Consistent marginals for the spin-1 XXZ bond-alternating chain with a field along z and a field along x

Each cell n ∈ ℤ has spins aₙ and bₙ of length 1 (ħ = 1), and

H = Σₙ [aˣₙbˣₙ + aʸₙbʸₙ + 0.25 aᶻₙbᶻₙ + 0.5 (bˣₙaˣₙ₊₁ + bʸₙaʸₙ₊₁) + 0.125 bᶻₙaᶻₙ₊₁ − aᶻₙ − bᶻₙ − 1.5 (aˣₙ + bˣₙ)].

Bound the ground-state energy per cell, e, by requiring a cluster's density matrix to look translation invariant.

Gaps and percentages come from the printed, rounded numbers, unless stated otherwise.

On the consecutive sites a₁, b₁, a₂, b₂ (written a₁…b₂), sharing each term equally among its copies gives

K = (1/2) (aˣ₁bˣ₁ + aʸ₁bʸ₁ + aˣ₂bˣ₂ + aʸ₂bʸ₂ + bˣ₁aˣ₂ + bʸ₁aʸ₂) + (1/8) (aᶻ₁bᶻ₁ + aᶻ₂bᶻ₂ + bᶻ₁aᶻ₂) − (1/2) (aᶻ₁ + aᶻ₂ + bᶻ₁ + bᶻ₂) − (3/4) (aˣ₁ + aˣ₂ + bˣ₁ + bˣ₂),

whose translates add up to H. The lowest of the 81 levels of K is −3.0003. So e ≥ −3.001 (bounds are verified and rounded outwards). Averaged over translations, the true state has the same reduced density matrix (marginal) on a₁b₁ and a₂b₂, and minimizing ⟨K⟩ under that condition raises the bound to −2.844. To see what matters, each row below requires one more operator to have the same mean on all its copies in the cluster. Each was picked for its gain and simplicity, from up to 13 tried at that step.

operator | copies' means in the previous optimal density matrix | e ≥ | part of the full gain so far | lost if only this row is dropped (from unrounded values)
aˣₙ | 0.72, 0.27 | −2.963 | 24% | 61%
bˣₙ | −0.04, 0.58 | −2.904 | 62% | 61%
aᶻₙ | 0.69, 0.40 | −2.883 | 75% | 24%
bᶻₙ | 0.36, 0.73 | −2.845 | 99% | 24%

The multipliers of these conditions add terms that cancel between translates. Rounded, they give the certificate

K′ = 0.5 (aˣ₁bˣ₁ + aʸ₁bʸ₁) + 0.5 (aˣ₂bˣ₂ + aʸ₂bʸ₂) + 0.125 aᶻ₁bᶻ₁ + 0.125 aᶻ₂bᶻ₂ + 0.5 (bˣ₁aˣ₂ + bʸ₁aʸ₂) + 0.125 bᶻ₁aᶻ₂ − 0.3 aᶻ₁ − 0.7 aᶻ₂ − 0.7 bᶻ₁ − 0.3 bᶻ₂ − 0.5 aˣ₁ − aˣ₂ − bˣ₁ − 0.5 bˣ₂.

The lowest of the 81 levels of K′ is −2.8474. So e ≥ −2.848. The last row's −2.845 uses the multipliers before rounding, and the full −2.844 uses all the conditions, in separate certificates.

Matrix-product states of bond dimension χ give e ≤ −2.783 (χ = 2), −2.8180 (χ = 4), −2.8184 (χ = 8) and −2.8185 (χ = 16 to 32). The best product state found has −2.7833, so the correlation energy is about 0.0352. The table's three lower bounds impose no condition, equal means for the terms of H, and equal marginals. The gap from the third to −2.8185 is given relative to the correlation energy.

best cluster tried of each length | states | no condition | terms of H | marginals | gap | time
a₁b₁a₂ | 27 | −3.023 | −2.902 | −2.901 | 234% | 0.3 s
a₁…b₂ | 81 | −3.001 | −2.845 | −2.844 | 72% | 0.09 s
a₁…a₃ | 243 | −2.981 | −2.829 | −2.8275 | 26% | 1 s

Hence −2.8275 ≤ e ≤ −2.8185. The lower bound comes from the marginals on a₁…a₃, by a separate certificate that is not printed. On a₁…a₃, operators outside H close 14% of the gap left at −2.829.

uncertified mean | optimum on 4 spins | on 5 | trial state
aˣₙbˣₙ + aʸₙbʸₙ | −0.293 | −0.407 | −0.385
aᶻₙbᶻₙ | 0.193 | 0.120 | 0.140
bˣₙaˣₙ₊₁ + bʸₙaʸₙ₊₁ | −0.293 | −0.373 | −0.352
bᶻₙaᶻₙ₊₁ | 0.194 | 0.152 | 0.179
aᶻₙ | 0.530 | 0.481 | 0.486
bᶻₙ | 0.530 | 0.488 | 0.486
aˣₙ | 0.472 | 0.445 | 0.447
bˣₙ | 0.472 | 0.431 | 0.447

The optimum has entropy 0.01 bits on a₁…b₂ but 1.01 on a₁b₁, a drop that no translation-invariant state can have. On a₁…a₃ the drop is 0.30 bits.

With coefficient g on O = aˣₙ + bˣₙ, equal marginals within a₁…a₃ and freshly optimized trial states with χ ≤ 16 give:

g | e ≥ | e ≤ | product state | gap | ⟨O⟩ at the optimum | in the trial state
−0.375 | −2.271 | −2.237 | −2.080 | 22% | 0.158 | 0.179
−0.75 | −2.368 | −2.343 | −2.221 | 20% | 0.360 | 0.390
−1.5 | −2.8275 | −2.8185 | −2.7833 | 26% | 0.876 | 0.895
−2.25 | −3.7432 | −3.7400 | −3.7208 | 17% | 1.579 | 1.589
−3 | −5.01565 | −5.01516 | −4.98599 | 1.7% | 1.781 | 1.782